Closed-form bounds for a C₁₂H₁₂ hydrocarbon with one octagon in the Hubbard model

The molecule is C₁₂H₁₂, with the SMILES C=CC1=CC=CC=CC(C=C)=C1. Its 12 carbons, numbered in that order, have one π orbital each, and the 12 bonds are 1–2–…–11, 3–12 and 9–12. The Hamiltonian is H = −t Σ hᵢⱼ + U Σ nᵢ↑nᵢ↓, where hᵢⱼ = Σσ (c†ᵢσ cⱼσ + h.c.) hops along a bond. Here t = 1 and U = 2, so energies are in units of t.

We bracket E₀, the lowest energy of this finite lattice model with 12 π electrons, from the bond graph and its spectrum. Working figures are rounded, while bounds come from interval arithmetic.

Bounds are rounded outwards (lower ones down, upper ones up), and working figures to the nearest. Gaps and percentages come from the printed bounds.

The graph is bipartite, with the six atoms 1, 3, 5, 7, 9 and 11 on one sublattice and six on the other, so by Lieb's theorem the ground state has spin 0. Its adjacency matrix A has two zero eigenvalues, and the others are ±x, where y = x² solves y⁵ − 12y⁴ + 52y³ − 100y² + 83y − 24 = 0. So x = 2.1940, 1.7321, 1.5904, 1 and 0.8106. Dropping the repulsion gives E₀ ≥ −2Σx ≥ −14.655.

At half filling the repulsion equals Σ(nᵢ − 1)². Give each atom all of its repulsion and half of each hop. Its d neighbours act as one orbital with hopping √d/2, so that star's lowest energy is 0.5 − √(0.25 + d). With two of degree 1, eight of degree 2 and two of degree 3, E₀ ≥ −2×0.6181 − 8×1.0000 − 2×1.3028 = −11.8418.

Langer and Mattis's bound splits H − 6 by spin, into two copies of Tσ + 0.5Σsᵢ(nᵢσ − ½), where Tσ is one spin's hopping and sᵢ = 2nᵢ,−σ − 1 = ±1 is conserved. With s the diagonal matrix of those signs, each is at least −½tr√(A² + 0.25 − 0.5(As + sA)). Changing sign on one sublattice reverses only the last term, so by concavity it can be dropped:
E₀ ≥ 6 − tr√(A² + 0.25) ≈ 6 − 2(2.2503 + 1.8028 + 1.6671 + 1.1180 + 0.9524) − 2×0.5 = −10.5812, and the certified bound is E₀ ≥ −10.582.

Counting closed walks avoids the eigenvalues. From tr A² = 24, Jensen's inequality gives E₀ ≥ 6 − 12√(2 + 0.25) ≥ −12.000. The graph has 12 bonds, 14 two-bond paths, 16 three-bond paths and two three-armed stars, so tr A⁴ = 2×12 + 4×14 = 80 and tr A⁶ = 2×12 + 12×14 + 6×16 + 12×2 = 312. The Gauss rule with these moments of y = x² has nodes at the roots of 12y² − 57y + 34, 0.6995 and 4.0505, with weights 7.3429 and 4.6571. It can only overestimate √(y + 0.25), whose fourth derivative is negative, so E₀ ≥ −10.813, which recovers 84% of the 1.418 that Jensen lost.

For upper bounds, let the two spins fill the negative levels of −A with opposite staggered potentials ±Δ. At Δ = 0.4, with ω = √(x² + Δ²), each eigenvalue ±x contributes −x²/ω to the hopping energy and Δ/ω to the total staggered moment.

x | eigenvalues | ω | x²/ω | Δ/ω
2.1940 | 2 | 2.230 | 2.159 | 0.179
1.7321 | 2 | 1.778 | 1.687 | 0.225
1.5904 | 2 | 1.640 | 1.542 | 0.244
1.0000 | 2 | 1.077 | 0.929 | 0.371
0.8106 | 2 | 0.904 | 0.727 | 0.442
0.0000 | 2 | 0.400 | 0.000 | 1.000

The hopping energy is −14.088, and the moment per atom is m = 0.4102. Each atom's double occupancy is (1 − mᵢ²)/4, and uneven moments only lower the total, so this spin-density wave's repulsion is at most 6(1 − m²) ≈ 4.990, and E₀ ≤ −9.097. A self-consistent unrestricted determinant reaches −9.124, with |n↑ − n↓| = 0.51 (1, 11), 0.50 (12), 0.47 (4, 8), 0.45 (6), 0.41 (5, 7), 0.34 (3, 9) and 0.32 (2, 10) on the atoms in brackets.

A product of singlets puts the two-electron ground state on 1–2, 3–12, 4–5, 6–7, 8–9 and 10–11 (1 − √5 = −1.2361 each). The other six bonds average to zero, so E₀ ≤ −7.416.

With the unrestricted determinant, −10.582 ≤ E₀ ≤ −9.124, a gap of 16% of that state's binding energy from separate atoms. The ground state is also a trial state at any other U′, with energy E₀ + (U′ − 2)D, where D = Σ⟨nᵢ↑nᵢ↓⟩. Langer and Mattis's bound is −14.655 at U′ = 0 and −6.286 at U′ = 6, so (−6.286 + 9.124)/4 ≤ D ≤ (−9.124 + 14.655)/2. The mean double occupancy D/12 therefore lies between 0.059 and 0.231.